A moment hierarchy for Fe₈ as a butterfly with four outer sites

All 8 sites are Fe³⁺ (s = 5/2). H = Σ J Sᵢ·Sⱼ over 13 bonds (model values, cm⁻¹):
J = 120 on 1–3, 1–4, 2–3, 2–4
J = 35 on 1–5, 1–6, 2–7, 2–8
J = 20 on 1–2
J = 15 on 3–5, 3–7, 4–6, 4–8
It has 1,679,616 states and 4 site symmetries. Enclose its ground-state energy E₀.

Bounds, including those in the coupled state's steps, are rounded outwards (lower ones down, upper ones up). Gaps and percentages come from the printed bounds.

Luttinger–Tisza. As a matrix, J + diag(μ) ⪰ 0 for μ = 290 on {1,2}, 210 on {3,4} and 20 on {5,6,7,8}. Then H + ½Σ μSᵢ² is a sum of squares, and E₀ ≥ −½Σ μ s(s+1) = −½(2×290×8.75 + 2×210×8.75 + 4×20×8.75) ≥ −4725.0. With s² instead, unentangled states have ⟨H⟩ ≥ −3375.0.

Or split H into solvable pieces and their symmetry images, and add up the minima. S(A) sums the spins on the sites A:
  20 S₁·S(3,4,5,6) ≥ −20×(5/2)×(10 + 1) = −550; likewise S₂·S(3,4,7,8)
  75 S(1,2)·S(3,4) ≥ −75×5×(5 + 1) = −2250
  5 S(1,2,3)² ≥ 5×(1/2)×(3/2) = 3.75; likewise S(1,2,4)²
  7.5 S(1,3,5)² ≥ 7.5×(1/2)×(3/2) = 5.625; likewise S(1,4,6)², S(2,3,7)² and S(2,4,8)²
Pairs in several pieces get their full J: 2×10 = 20 on 1–2; 75 + 20 + 15 + 10 = 120 on 1–3; 20 + 15 = 35 on 1–5 (and pairs equivalent by symmetry). Subtract the squares' s(s+1) terms, 120×8.75 = 1050. So E₀ ≥ −2×550 − 2250 + 2×3.75 + 4×5.625 − 1050 = −4370. Luttinger–Tisza's optimum would make 75 S(1,2)·S(3,4) ≈ −2625, below its minimum.

From above, couple spins of sizes a and b to c (a ⊗ b → c), step by step. In a coupled state Sᵢ acts as gᵢS(A) (projection theorem), with g = 1 at first. Joining A to B adds the energy K times the product S(A)·S(B), where K = Σ J gᵢgⱼ over the bonds between them:
  Align S(3,4,6) to 15/2: g = 1/3, inner bonds 15×6.25 = 93.75.
  Align S(7,8) to 5: g = 1/2.
  S₁ with S(3,4,6), 5/2 ⊗ 15/2 → 5: product (30 − 8.75 − 63.75)/2 = −21.25, K = 2×120×(1/3) + 35×(1/3) = 275/3, energy −23375/12; g scales by (8.75 − 21.25)/30 = −5/12 and 17/12.
  S(1,3,4,6) with S(7,8), 5 ⊗ 5 → 10: product (110 − 30 − 30)/2 = 25, K = 2×15×(17/36)×(1/2) = 85/12, energy 2125/12; g scales by 1/2 and 1/2.
  S(1,3,4,6,7,8) with S₂, 10 ⊗ 5/2 → 15/2: product (63.75 − 110 − 8.75)/2 = −27.5, K = 20×(−5/24) + 2×120×(17/72) + 2×35×(1/4) = 70, energy −1925; g scales by (110 − 27.5)/63.75 = 22/17 and −5/17.
  S(1,2,3,4,6,7,8) with S₅, 15/2 ⊗ 5/2 → 10: product (110 − 63.75 − 8.75)/2 = 18.75, K = 35×(−55/204) + 15×(11/36) = −165/34, energy < −90.99.
So E₀ ≤ 93.75 − 23375/12 + 2125/12 − 1925 − 90.99 < −3693.0, with S = 10.

Matrix-product states of spin 10 keeping 10, 30 and 79 multiplets (2 s) certify E₀ ≤ −3840.9, −3843.78 and −3843.78. From below, minimize ⟨H⟩ over moments that obey ⟨O†O⟩ ≥ 0 for O in a growing span of operators, and two commutator conditions that any ground state meets. Quadratics are Sᵢ·Sⱼ, Sᵢ×Sⱼ and the symmetric traceless tensors SᵢᵃSⱼᵇ (also with i = j). Gaps are relative to the best trial energy, −3843.78:
  the identity and the 8 spins, which is Luttinger–Tisza with the best μ (10 moments, <0.1 s): E₀ ≥ −4725.0, gap 23%
  + quadratics on the 13 bonds (81 moments, <0.1 s): E₀ ≥ −3868.3, gap 0.64%
  + quadratics on 26 pairs within distance 2 (128 moments, 0.2 s): E₀ ≥ −3849.8, gap 0.16%
  + quadratics on all 28 pairs (128 moments, 0.2 s): E₀ ≥ −3849.7, gap 0.15%
  + ⟨[H, Sᵢ·Sⱼ×Sₖ]⟩ = 0 (128 moments, 0.2 s): E₀ ≥ −3849.6, gap 0.15%
  + ⟨[O†, [H, O]]⟩ ≥ 0 (128 moments, 0.7 s): E₀ ≥ −3848.4, gap 0.12%
  + Sᵢ(Sⱼ·Sₖ) and Sᵢ·Sⱼ×Sₖ on connected sites (645 moments, 2 s): E₀ ≥ −3843.93, gap 0.0039%
So −480.492 ≤ E₀/8 ≤ −480.472. Entanglement gains at least −3375 + 3843.78 = 468.78 cm⁻¹, and the enclosure's width, 0.15, is 0.032% of that.

The quadratics gain 875.3 in reaching −3849.7. That bound falls to −3913.4 (7% of the gain lost) without Sᵢ·Sⱼ, falls to −4449.2 (68% of the gain lost) without Sᵢ×Sⱼ and barely changes without the tensors.

Uncertified mean ⟨Sᵢ·Sⱼ⟩ in the last relaxation (trial state in brackets), for 24 of the 28 pairs:
  distance 1: 6.13 (6.13) on 1–2, −7.25 (−7.24) on 4 pairs like 1–3, −5.85 (−5.85) on 4 pairs like 1–5, 5.50 (5.50) on 4 pairs like 3–5
  distance 2: −5.31 (−5.32) on 4 pairs like 1–7, 6.25 (6.25) on 3–4, 5.50 (5.50) on 4 pairs like 3–6
  distance 3: 6.19 (6.19) on 2 pairs like 5–8
The pieces' gap of 14% arises as the trial state's unrounded correlations give 20 S₁·S(3,4,5,6) ≈ −524 against −550, 75 S(1,2)·S(3,4) ≈ −2173 against −2250, 5 S(1,2,3)² ≈ 48 against 3.75 and 7.5 S(1,3,5)² ≈ 83 against 5.625.

With ⟨H⟩ at most the trial energy, quadratics and commutators certify that in any ground state ⟨Sᵢ·Sⱼ⟩ on 1–2 is in [6.03, 6.16], out of [−8.75, 6.25]. Likewise 104.7 ≤ S(S+1) ≤ 110.4, so the total spin is 10.